The equation of state of the Kondo lattice model on the triangular tube

Spin-½ electrons move on an infinite one-dimensional lattice with sites A, B and C in each cell. Each site i also has a localized spin ½, labelled i′. Each cell's bonds, with the far end's cell offset in brackets, are of two types:
  α (legs): A–A(1), B–B(1), C–C(1)
  β (rungs): A–B, A–C, B–C
Each site has four bonds.

  H = −Σ_bonds t T_ij + Σ_sites J_K S_i·S_i′,

with T_ij = Σ_σ (c†_iσ c_jσ + h.c.), n_i = n_i↑ + n_i↓ and S_i the spin at i. Here t = 1 and J_K = −4. Let e(n) be the ground-state energy per site at n electrons per site. What do bounds on it prove about the chemical potential, the charge gap at n = 1 and phase separation?

Bounds are rounded outwards (lower ones down, upper ones up), the lines' intercepts down and trial values Φ up. Percentages come from the printed numbers.

Lower bounds come from Anderson's argument. In a symmetry-averaged state equivalent terms have equal means, so one cell of H − μ Σ n_i has the same mean as any cluster operator h with the same total coefficient for each type of term. That mean is at least the lowest level of h over all particle numbers. All sites are equivalent. The coefficients are optimized on the sites A0 B0 A1, and then on A0 A1 B1 C1 A2, there with T_ij and S_i·S_j allowed on further pairs, in 2 s a point. Sites are named by position, so B1 is site B of cell 1. Upper bounds are from matrix-product states of bond dimension up to 56. The gap between the two is given relative to the energy that the upper bound gains over uncorrelated sites, filled at random so as to minimize just the on-site terms.

At n = 1, with sites numbered from 1 as listed, the coefficients on three sites, at μ = 0, round to
  h = −3 T_13 − 3 T_12 − 12 S_1·S_1′.
With 0, 1, 2, … electrons the lowest levels are about 0.00, −6.00, −9.407, −9.407, −9.407, −6.00, 0.00. The proved minimum gives e ≥ −9.4067/3 ≥ −3.136.

The table's other lower bounds, including all those on 5 sites, come from separate certificates that are not shown. Unless stated otherwise, what follows uses the better lower bound in each row. Each certificate holds at every density, as a line of slope μ below e(n).
n | lower bound, 3 sites | lower bound, 5 sites | upper bound | uncorrelated sites | gap | the better bound's line
1/6 | −0.834 | −0.834 | −0.736 | −0.167 | 17% | −0.001 − 5n
1/3 | −1.667 | −1.501 | −1.263 | −0.333 | 26% | −0.254 − 3.743n
1/2 | −2.276 | −1.944 | −1.538 | −0.500 | 39% | −1.07 − 1.749n
2/3 | −2.875 | −2.189 | −1.756 | −0.667 | 40% | −1.409 − 1.17n
5/6 | −3.077 | −2.329 | −1.906 | −0.833 | 39% | −1.884 − 0.535n
1 | −3.136 | −2.367 | −1.936 | −1.000 | 46% | −2.417 + 0.05n
4/3 | −2.875 | −2.118 | −1.826 | −0.667 | 25% | −4.124 + 1.504n
5/3 | −1.667 | −1.282 | −1.125 | −0.333 | 20% | −6.129 + 2.908n
11/6 | −0.834 | −0.667 | −0.630 | −0.167 | 8.0% | −8.001 + 4n
Exactly, e(0) = 0 and e(2) = 0.

Since e is convex, its slopes on either side of n lie between those of any chords to a lower and a higher density. The best chords give:
  n = 1/6: μ ≥ (−0.834 − 0)/(1/6) ≥ −5.01 and μ ≤ (−1.263 + 0.834)/(1/6) ≤ −2.57
  n = 1/3: μ ≥ (−1.501 − 0)/(1/3) ≥ −4.51 and μ ≤ (−1.906 + 1.501)/0.5 ≤ −0.81
  n = 1/2: μ ≥ (−1.944 + 0.736)/(1/3) ≥ −3.63 and μ ≤ (−1.936 + 1.944)/0.5 ≤ 0.02
  n = 2/3: μ ≥ (−2.189 + 1.263)/(1/3) ≥ −2.78 and μ ≤ (−1.826 + 2.189)/(2/3) ≤ 0.55
  n = 5/6: μ ≥ (−2.329 + 1.263)/0.5 ≥ −2.14 and μ ≤ (−1.826 + 2.329)/0.5 ≤ 1.01
  n = 1: μ ≥ (−2.367 + 1.263)/(2/3) ≥ −1.66 and μ ≤ (−1.826 + 2.367)/(1/3) ≤ 1.63
  n = 4/3: μ ≥ (−2.118 + 1.906)/0.5 ≥ −0.43 and μ ≤ (−0.630 + 2.118)/0.5 ≤ 2.98
  n = 5/3: μ ≥ (−1.282 + 1.826)/(1/3) ≥ 1.63 and μ ≤ (0 + 1.282)/(1/3) ≤ 3.85
  n = 11/6: μ ≥ (−0.667 + 1.125)/(1/6) ≥ 2.74 and μ ≤ (0 + 0.667)/(1/6) ≤ 4.01
The charge gap at n = 1, the jump of the slope, is at most 1.63 + 1.66 = 3.29. Chords cannot show that it is positive.

If two densities coexist, e is linear between them. That rules out these pairs, and any that enclose them:
  0 and 1/2: mixed with weights 2/3 and 1/3, they have energy at least −0.648, but e(1/6) ≤ −0.736;
  1/6 and 5/6: mixed with weights 3/4 and 1/4, they have energy at least −1.208, but e(1/3) ≤ −1.263;
  1/3 and 4/3: mixed with weights 1/2 and 1/2, they have energy at least −1.810, but e(5/6) ≤ −1.906;
  1 and 5/3: mixed with weights 1/2 and 1/2, they have energy at least −1.825, but e(4/3) ≤ −1.826;
  4/3 and 2: mixed with weights 1/4 and 3/4, they have energy at least −0.530, but e(11/6) ≤ −0.630.

At a given μ the density minimizes e − μn. A line a + sn and a trial value Φ of e − μn then require a + (s − μ)n ≤ Φ.
  At μ = −3 the state with n = 1/3 reaches −0.263, so n ≥ (−0.263 + 0.001)/(−5 + 3) ≥ 0.13 and n ≤ (−0.263 + 1.409)/(−1.17 + 3) ≤ 0.63.
  At μ = −1.5 the state with n = 1/2 reaches −0.788, so n ≥ (−0.788 + 0.254)/(−3.743 + 1.5) ≥ 0.23 and n ≤ (−0.788 + 2.417)/(0.05 + 1.5) ≤ 1.06.
  At μ = 0.5 the state with n = 4/3 reaches −2.492, so n ≥ (−2.492 + 1.409)/(−1.17 − 0.5) ≥ 0.64 and n ≤ (−2.492 + 6.129)/(2.908 − 0.5) ≤ 1.52.
  At μ = 2 the state with n = 4/3 reaches −4.492, so n ≥ (−4.492 + 2.417)/(0.05 − 2) ≥ 1.06 and n ≤ (−4.492 + 8.001)/(4 − 2) ≤ 1.76.